Classical Heisenberg spins on the chain, with J₁ and J₂

The infinite chain has a site at every integer x, and R is the distance between two sites. Each site has a classical unit vector S in three dimensions, and H = Σ J Sᵢ·Sⱼ, counting each pair once, with couplings labelled by symmetry class.

class | R² | example | pairs per site
1 | 1 | 0 to 1 | 1
2 | 4 | 0 to 2 | 1

Bound the ground-state energy per site, E₀, for (J₁, J₂) = (3, 1), (−2, 1), (−12, 5) and (2, 1).

Decimal bounds are rounded outwards (lower ones down, upper ones up). Gaps come from the printed bounds.

The Luttinger–Tisza method relaxes |S| = 1 on every site to ⟨|S|²⟩ = 1 on average. The energy is then a quadratic form in Fourier modes, so E₀ ≥ min λ(k), where λ is Λ = ½ Σ J e^(ik·r), summed over the separations r. Here k·r = ux.
Λ = J₁ cos u + J₂ cos 2u

Symmetric points of the zone give:
k₁ = 0°: J₁ + J₂
k₂ = 180°: J₂ − J₁

For (3, 1), in terms of each class's mean C = ⟨Sᵢ·Sⱼ⟩, the energy per site is E = 3C₁ + C₂ ≥ −4. A squared sum of the spins a, b, c, … of a cluster is never negative, and averaging it over the cluster's symmetry images constrains these means. Brackets give the classes of its pairs. Elaborate squares can do better than simple ones, but are listed only where they match the best bound from λ.
On the straight row a at 0, b at 1, c at 2 [ab, bc in class 1; ac in 2], L₁ = ⟨|2a + 3b + 2c|²⟩ = 17 + 24C₁ + 8C₂ ≥ 0. So E + 17/8 = (1/8)L₁ ≥ 0.
In floating point, λ = 4, −2 at the symmetric points. Along k = q, with t = cos q, λ = 2t² + 3t − 1, which is least at t = −3/4, where it is −17/8. The least found is −17/8, at k = 138.6°.
Coplanar spins at azimuth k·r on the site at r, with k = 138.6°, all at polar angle 90° (as whenever none is given), have C = (−0.75011107, 0.12533323) and E ≤ −2.1249. So −17/8 ≤ E₀ ≤ −2.1249. Relative to the size of the upper bound, the gaps were 88% (bonds) and 0.0047% (squares, at the level of rounding). The lower bound used only ⟨|S|²⟩ = 1, so it holds for every mode. The uniform mode has eigenvalue 4, so at magnetization M, E ≥ −17/8 + (49/8)M², and a field h ≥ 49/4, which adds −hM, saturates the spins.

For (−2, 1), E = −2C₁ + C₂ ≥ −3.
On the sites of L₁, L₂ = ⟨|a − b + c|²⟩ = 3 − 4C₁ + 2C₂ ≥ 0. So E + 3/2 = (1/2)L₂ ≥ 0.
Here λ = −1, 3 at the symmetric points. Along k = q, with t = cos q, λ = 2t² − 2t − 1, which is least at t = 1/2, where it is −3/2. The least found is −3/2, at k = 60°.
Coplanar spins with k = 60° have C = (1/2, −1/2) and E = −3/2. So E₀ = −3/2. The gaps were 100% (bonds) and 0 (squares).

For (−12, 5), E = −12C₁ + 5C₂ ≥ −17.
On the sites of L₁, ⟨|2b − a − c|²⟩ = 6 − 8C₁ + 2C₂, so L₃ = 3 − 4C₁ + C₂ ≥ 0. So E + 9 = 2L₂ + L₃ ≥ 0.
Here λ = −7, 17 at the symmetric points. Along k = q, with t = cos q, λ = 10t² − 12t − 5, which is least at t = 3/5, where it is −43/5. The least found is −43/5, at k = 53.1°. A grid of N steps along each reciprocal period misses at most B(2π/N)²/8, where B sums bounds on Λ's second derivatives in those phases. With B = 32, the grids N = 8, 64, 8192 (refined only where needed, in interval arithmetic) have the least λ = −8.4853, −8.5882, −43/5, and so prove E₀ ≥ −11.0, −8.627, −8.6001.
Coplanar spins with k = 53.1° have C = (0.60042, −0.27899) and E ≤ −8.5999. So −8.6001 ≤ E₀ ≤ −8.5999. The gaps were 98% (bonds), 4.7% (squares) and 0.0023% (Luttinger–Tisza, all from the grid and rounding).

For (2, 1), E = 2C₁ + C₂ ≥ −3.
On the sites of L₁, L₄ = ⟨|a + b + c|²⟩ = 3 + 4C₁ + 2C₂ ≥ 0. So E + 3/2 = (1/2)L₄ ≥ 0.
Here λ = 3, −1 at the symmetric points. Along k = q, with t = cos q, λ = 2t² + 2t − 1, which is least at t = −1/2, where it is −3/2. The least found is −3/2, at k = 120°.
Coplanar spins with k = 120° have C = (−1/2, −1/2) and E = −3/2. So E₀ = −3/2. The gaps were 100% (bonds) and 0 (squares).